Closed-form bounds for a C₂₄H₁₈ hydrocarbon with four hexagons in the Hubbard model

The molecule is C₂₄H₁₈, with the SMILES C=Cc1ccc(C=Cc2c3ccccc3cc3ccccc23)cc1. Its 24 carbons, numbered in that order, have one π orbital each, and the 27 bonds are 1–2–…–22, 23–24, 3–24, 6–23, 9–22, 10–15 and 17–22. The Hamiltonian is H = −t Σ hᵢⱼ + U Σ nᵢ↑nᵢ↓, where hᵢⱼ = Σσ (c†ᵢσ cⱼσ + h.c.) hops along a bond. Here t = 1 and U = 6, so energies are in units of t.

We bracket E₀, the lowest energy of this finite lattice model with 24 π electrons, from the bond graph and its spectrum. Working figures are rounded, while bounds come from interval arithmetic.

Bounds are rounded outwards (lower ones down, upper ones up), and working figures to the nearest. Gaps and percentages come from the printed bounds, and a percentage after “at least” is rounded down.

The graph is bipartite, with the 12 atoms 1, 3, 5, 7, 9, 11, 13, 15, 17, 19, 21 and 23 on one sublattice and 12 on the other, so by Lieb's theorem the ground state has spin 0. Its adjacency matrix A has no zero eigenvalues, and the eigenvalues are ±x, where y = x² solves y¹² − 27y¹¹ + 314y¹⁰ − … + 64 = 0. So x = 2.47713, 2.21511, 2, 1.76860, 1.51577, 1.41421, 1 (four times), 0.67030 and 0.28686. Dropping the repulsion gives E₀ ≥ −2Σx ≥ −32.696.

At half filling the repulsion equals 3Σ(nᵢ − 1)². Give each atom all of its repulsion and half of each hop. Its d neighbours act as one orbital with hopping √d/2, so that star's lowest energy is 1.5 − √(2.25 + d). With one of degree 1, 16 of degree 2 and seven of degree 3, E₀ ≥ −0.3028 − 16×0.5616 − 7×0.7913 = −14.8275.

Langer and Mattis's bound splits H − 36 by spin, into two copies of Tσ + 1.5Σsᵢ(nᵢσ − ½), where Tσ is one spin's hopping and sᵢ = 2nᵢ,−σ − 1 = ±1 is conserved. With s the diagonal matrix of those signs, each is at least −½tr√(A² + 2.25 − 1.5(As + sA)). Changing sign on one sublattice reverses only the last term, so by concavity it can be dropped:
E₀ ≥ 36 − tr√(A² + 2.25) ≈ 36 − 2(2.89589 + 2.67520 + 2.50000 + 2.31904 + 2.13250 + 2.06155 + 4×1.80278 + 1.64296 + 1.52718) = −13.93088, and the certified bound is E₀ ≥ −13.931.

Counting closed walks avoids the eigenvalues. From tr A² = 54, Jensen's inequality gives E₀ ≥ 36 − 24√(9/4 + 2.25) ≥ −14.912. The graph has 27 bonds, 37 two-bond paths, 51 three-bond paths, seven three-armed stars and four 6-cycles, so tr A⁴ = 2×27 + 4×37 = 202 and tr A⁶ = 2×27 + 12×37 + 6×51 + 12×7 + 12×4 = 936. The Gauss rule with these moments of y = x² has nodes at the roots of 483y² − 2889y + 2435, 1.01514 and 4.96623, with weights 16.49911 and 7.50089. It can only overestimate √(y + 2.25), whose fourth derivative is negative, so E₀ ≥ −13.964, which recovers 97% of the 0.981 that Jensen lost.

For upper bounds, let the two spins fill the negative levels of −A with opposite staggered potentials ±Δ. At Δ = 2.6, with ω = √(x² + Δ²), each eigenvalue ±x contributes −x²/ω to the hopping energy and Δ/ω to the total staggered moment.

x | eigenvalues | ω | x²/ω | Δ/ω
2.47713 | 2 | 3.59112 | 1.70871 | 0.72401
2.21511 | 2 | 3.41566 | 1.43653 | 0.76120
2.00000 | 2 | 3.28024 | 1.21942 | 0.79262
1.76860 | 2 | 3.14451 | 0.99473 | 0.82684
1.51577 | 2 | 3.00958 | 0.76342 | 0.86391
1.41421 | 2 | 2.95973 | 0.67573 | 0.87846
1.00000 | 8 | 2.78568 | 0.35898 | 0.93334
0.67030 | 2 | 2.68501 | 0.16734 | 0.96834
0.28686 | 2 | 2.61578 | 0.03146 | 0.99397

The hopping energy is −16.86652, and the moment per atom is m = 0.878559. Each atom's double occupancy is (1 − mᵢ²)/4, and uneven moments only lower the total, so this spin-density wave's repulsion is at most 36(1 − m²) ≈ 8.21283, and E₀ ≤ −8.653. A self-consistent unrestricted determinant reaches −8.676, with |n↑ − n↓| = 0.94 (1), 0.89 (2, 4, 5, 7, 8, 11, 12, 13, 14, 16, 18, 19, 20, 21, 23, 24), 0.85 (9) and 0.84 (3, 6, 10, 15, 17, 22) on the atoms in brackets.

A product of singlets puts the six-electron ground state on the hexagons {3, 4, 5, 6, 23, 24}, {10, 11, 12, 13, 14, 15} and {17, 18, 19, 20, 21, 22} (at most −2.6485 each) and the two-electron one on 1–2 and 8–9 (3 − √13 = −0.6056 each), and leaves one electron on each of atoms 7 and 16. The other seven bonds average to zero, so E₀ ≤ −9.156.

With the product of singlets, −13.931 ≤ E₀ ≤ −9.156, a gap of 52% of that state's binding energy from separate atoms. A matrix-product state of bond dimension 200 reaches −11.100, so at least 40% of that gap is on the upper side. Redoing the closed-form constructions at other U, with Δ retuned (to 0, the free determinant, for U ≤ 1), gives:

U | E₀ ≥ | ≤ spin-density wave | ≤ product of singlets | gap to the best of these
0.5 | −29.885 | −29.695 | −25.356 | 0.64%
1 | −27.425 | −26.695 | −22.926 | 2.7%
2 | −23.357 | −20.697 | −18.700 | 13%
4 | −17.638 | −12.430 | −12.662 | 39%
8 | −11.399 | −6.599 | −7.088 | 61%
16 | −6.404 | −3.355 | −3.673 | 74%